Ground-state phase diagram of the Ising model on the Shastry–Sutherland lattice

The infinite Shastry–Sutherland lattice has sites (1,−2), (−2,−1), (2,1), (−1,2), repeated with periods (6,0) and (0,6), with metric R² = x² + y². Each site has a spin σ = ±1, and H = Σ J σᵢσⱼ, counting each pair once, with couplings labelled by symmetry class.

class | R² | example | pairs per site
1 | 8 | (4,−1) to (2,1) | 1/2
2 | 10 | (2,1) to (−1,2) | 2
4 | 32 | (1,−2) to (5,2) | 1/2
6 | 36 | (−4,1) to (2,1) | 2

Bound the ground-state energy per site, E₀, for all real J₁, J₂, J₄ and J₆.

With spatial averages C = ⟨σᵢσⱼ⟩, the energy per site is E = (1/2)J₁C₁ + 2J₂C₂ + (1/2)J₄C₄ + 2J₆C₆. An inequality that holds in every state of a small cluster can be averaged over all the cluster's symmetry images. That makes it a linear constraint on these moments in any configuration, periodic or not. Below, a, b, c, … are the values on a cluster's sites, in order, and brackets give the classes of their pairs.

On the triangle a (1,−2), b (2,1), c (1,4) [ab, bc in class 2; ac in 6], ⟨(a−b+c)²⟩ = 3 − 4C₂ + 2C₆ ≥ 1, as the sum is odd, so L₁ = 1 − 2C₂ + C₆ ≥ 0.
On the triangle a (1,−2), b (2,1), c (5,2) [ab, bc in 2; ac in 4], (a−b+c)² ≥ 1 gives L₂ = 1 − 2C₂ + C₄ ≥ 0.
On the sites of L₁, (a+b+c)² ≥ 1 gives L₃ = 1 + 2C₂ + C₆ ≥ 0.
On the sites of L₂, (a+b+c)² ≥ 1 gives L₄ = 1 + 2C₂ + C₄ ≥ 0.
On (2,1), (−1,2), (1,4) [bc in 1; ab, ac in 2], (b+c−a)² ≥ 1 gives L₅ = 1 + C₁ − 2C₂ ≥ 0.
On the sites of L₅, (a+b+c)² ≥ 1 gives L₆ = 1 + C₁ + 2C₂ ≥ 0.
On a (−2,−1), b (−4,1), c (2,1), d (2,−5) [ab in 1; da in 4; bc, cd in 6], one of a = b, b = c, c = d, d ≠ a must fail. Their failure rates obey (1 − C₁)/2 + 2(1 − C₆)/2 + (1 + C₄)/2 ≥ 1, or L₇ = 2 − C₁ + C₄ − 2C₆ ≥ 0.
On the sites of L₇, one of a = b, b ≠ c, c ≠ d, d ≠ a must fail. Their failure rates obey (1 − C₁)/2 + 2(1 + C₆)/2 + (1 + C₄)/2 ≥ 1, or L₈ = 2 − C₁ + C₄ + 2C₆ ≥ 0.
On a (−2,−1), b (2,−5), c (2,1), d (−4,1) [da in 1; ab in 4; bc, cd in 6], one of a = b, b = c, c = d, d ≠ a must fail. Their failure rates obey (1 − C₄)/2 + 2(1 − C₆)/2 + (1 + C₁)/2 ≥ 1, or L₉ = 2 + C₁ − C₄ − 2C₆ ≥ 0.
On the sites of L₉, one of a = b, b ≠ c, c ≠ d, d ≠ a must fail. Their failure rates obey (1 − C₄)/2 + 2(1 + C₆)/2 + (1 + C₁)/2 ≥ 1, or L₁₀ = 2 + C₁ − C₄ + 2C₆ ≥ 0.
On a (1,−2), b (−2,−1), c (2,1), d (−1,2), e (5,2), f (1,4), g (−2,5), k (4,5), add these lines, whose means follow the arrows:
  −8df → −8C₁
  −(cd + cf + dg + fg) − 2(ab + ac + bd + ce + ek + fk) → −16C₂
  2(ae + cg) → 4C₄
  4(af + de) + 2(bg + gk) → 12C₆
  2(bc + ck) − 2(ad + ef) → 0, in a further class 3, with R² = 20
Over 2⁸ states the least sum is −16, so L₁₁ = 4 − 2C₁ − 4C₂ + C₄ + 3C₆ ≥ 0.
On the sites of L₁₁, add:
  −8df → −8C₁
  2(ab + ac + bd + ce + ek + fk) + cd + cf + dg + fg → 16C₂
  2(ae + cg) → 4C₄
  4(af + de) + 2(bg + gk) → 12C₆
  2(bc + ck) − 2(ad + ef) → 0, in class 3
Over 2⁸ states the least sum is −16, so L₁₂ = 4 − 2C₁ + 4C₂ + C₄ + 3C₆ ≥ 0.
On a (1,−2), b (−2,−1), c (4,−1), d (2,1), e (−1,2), f (5,2), g (1,4), k (4,5), add:
  2(cd + eg) → 4C₁
  −(ac + ad + cf + df) − 2(ab + be + de + dg + fk + gk) → −16C₂
  −8af → −8C₄
  4(ag + ef) + 2(bc + ck) → 12C₆
  2(bd + dk) − 2(ae + fg) → 0, in class 3
Over 2⁸ states the least sum is −16, so L₁₃ = 4 + C₁ − 4C₂ − 2C₄ + 3C₆ ≥ 0.
On the sites of L₁₃, add:
  2(cd + eg) → 4C₁
  2(ab + be + de + dg + fk + gk) + ac + ad + cf + df → 16C₂
  −8af → −8C₄
  4(ag + ef) + 2(bc + ck) → 12C₆
  2(bd + dk) − 2(ae + fg) → 0, in class 3
Over 2⁸ states the least sum is −16, so L₁₄ = 4 + C₁ + 4C₂ − 2C₄ + 3C₆ ≥ 0.

These, with the obvious 1 − C₁ ≥ 0 and 1 − C₄ ≥ 0, enclose a polytope with 19 vertices. As E is linear, its least value at a vertex bounds E₀ from below.

vertex | k with Lₖ = 0 | C₁ | C₂ | C₄ | C₆ | E
I | 1, 2, 5, 7, 9 | 1 | 1 | 1 | 1 | (J₁ + 4J₂ + J₄ + 4J₆)/2
II | 3, 4, 6, 7, 9 | 1 | −1 | 1 | 1 | (J₁ − 4J₂ + J₄ + 4J₆)/2
III | 2, 4, 5, 6, 7, 9 | −1 | 0 | −1 | 1 | (4J₆ − J₁ − J₄)/2
IV | 1, 3, 8, 10, 11, 12, 13, 14 | 1 | 0 | 1 | −1 | (J₁ + J₄ − 4J₆)/2
V | 2, 4, 7, 8 | 1 | 0 | −1 | 0 | (J₁ − J₄)/2
VI | 5, 6, 9, 10 | −1 | 0 | 1 | 0 | (J₄ − J₁)/2
VII | 1, 2, 3, 4, 5, 6, 8, 10 | −1 | 0 | −1 | −1 | (−J₁ − J₄ − 4J₆)/2
VIII | 1, 2, 11 | 1 | 1/2 | 0 | 0 | (J₁ + 2J₂)/2
IX | 3, 4, 12 | 1 | −1/2 | 0 | 0 | (J₁ − 2J₂)/2
X | 1, 2, 8, 11 | 1/2 | 1/4 | −1/2 | −1/2 | (J₁ + 2J₂ − J₄ − 4J₆)/4
XI | 3, 4, 8, 12 | 1/2 | −1/4 | −1/2 | −1/2 | (J₁ − 2J₂ − J₄ − 4J₆)/4
XII | 1, 5, 13 | 0 | 1/2 | 1 | 0 | (2J₂ + J₄)/2
XIII | 3, 6, 14 | 0 | −1/2 | 1 | 0 | (J₄ − 2J₂)/2
XIV | 1, 5, 10, 13 | −1/2 | 1/4 | 1/2 | −1/2 | (2J₂ + J₄ − J₁ − 4J₆)/4
XV | 3, 6, 10, 14 | −1/2 | −1/4 | 1/2 | −1/2 | (J₄ − J₁ − 2J₂ − 4J₆)/4
XVI | 2, 8, 11 | 1 | 1/5 | −3/5 | −1/5 | (5J₁ + 4J₂ − 3J₄ − 4J₆)/10
XVII | 4, 8, 12 | 1 | −1/5 | −3/5 | −1/5 | (5J₁ − 4J₂ − 3J₄ − 4J₆)/10
XVIII | 5, 10, 13 | −3/5 | 1/5 | 1 | −1/5 | (4J₂ + 5J₄ − 3J₁ − 4J₆)/10
XIX | 6, 10, 14 | −3/5 | −1/5 | 1 | −1/5 | (5J₄ − 3J₁ − 4J₂ − 4J₆)/10

Periodic structures realize these:
I: σ = +1 everywhere.
II: σ = −1 only where x ≡ 1 mod 2 (4-site cell).
III: σ = −1 only where x ≡ 1 mod 3 (4-site cell).
IV: σ = −1 only where x − y ≡ 1 mod 4 (8-site cell).
V: σ = −1 only where y ≡ 1, 8, 10, 11 mod 12 (8-site cell).
VI: σ = −1 only where y ≡ 0, 3 mod 4 (8-site cell).
VII: σ = −1 only where 3x − y ≡ 1, 11 mod 12 (8-site cell).
VIII: σ = −1 only where x − y ≡ 1, 3, 5, 7, 9, 11 mod 24 (16-site cell).
IX: σ = −1 only where x − y ≡ 1, 5, 7, 11, 15, 21 mod 24 (16-site cell).
X: σ = −1 only where 2x − y ≡ 2, 3, 4, 8, 9, 10 mod 24 (16-site cell).
XI: σ = −1 only where 2x + y ≡ 0, 5, 7, 11, 13, 18 mod 24 (16-site cell).
XII: σ = −1 only where 3x + y ≡ 1, 3 mod 8 (16-site cell).
XIII: σ = −1 only where x − y ≡ 1, 3 mod 8 (16-site cell).
XIV: σ = −1 only where 2x + 3y ≡ 1, 5, 7, 11, 14, 16, 20, 22 mod 24 (16-site cell).
XV: σ = −1 only where 2x + 3y ≡ 1, 2, 4, 5, 7, 8, 10, 11 mod 24 (16-site cell).
XVI: σ = +1 only where 4x + 3y ≡ 1, 2, 10, 11, 13, 16, 26, 29 mod 30 (20-site cell).
XVII: σ = −1 only where 4x + 3y ≡ 1, 2, 8, 10, 16, 17, 19, 22, 26, 29 mod 30 (20-site cell).
XVIII: σ = +1 only where 4x + 3y ≡ 1, 5, 8, 10, 14, 16, 19, 23 mod 30 (20-site cell).
XIX: σ = −1 only where 4x + 3y ≡ 1, 2, 4, 5, 7, 8, 10, 11, 19, 23 mod 30 (20-site cell).

As all 19 are realized, the bound is always exact. A realized vertex is a ground state wherever no adjacent vertex (in brackets) is lower, for example:
XVII: J₂ + 2J₄ ≥ 4J₆ (IV), 2J₂ + 2J₆ ≥ J₄ (V), 3J₄ + 4J₆ ≥ 6J₂ (IX), J₄ ≥ 5J₁ + 2J₂ + 12J₆ (XI).
XVIII: 2J₁ ≥ J₂ + 4J₆ (IV), 2J₆ ≥ J₁ + 2J₂ (VI), 3J₁ + 6J₂ + 4J₆ ≥ 0 (XII), J₁ + 2J₂ ≥ 5J₄ + 12J₆ (XIV).
XIX: 2J₁ + J₂ ≥ 4J₆ (IV), 2J₂ + 2J₆ ≥ J₁ (VI), 3J₁ + 4J₆ ≥ 6J₂ (XIII), J₁ ≥ 2J₂ + 5J₄ + 12J₆ (XV).

The last table starts from the box in which each moment has its own range, and admits the Lₖ by cluster size. It counts the region's vertices and those that a structure realizes. The searches whose results were kept took 0.6 s.

inequalities | vertices | realized | relative volume
none | 16 | 2 | 5.16
up to 3 sites | 9 | 5 | 1.29
up to 4 sites | 11 | 7 | 1.004
up to 8 sites | 19 | 19 | 1.000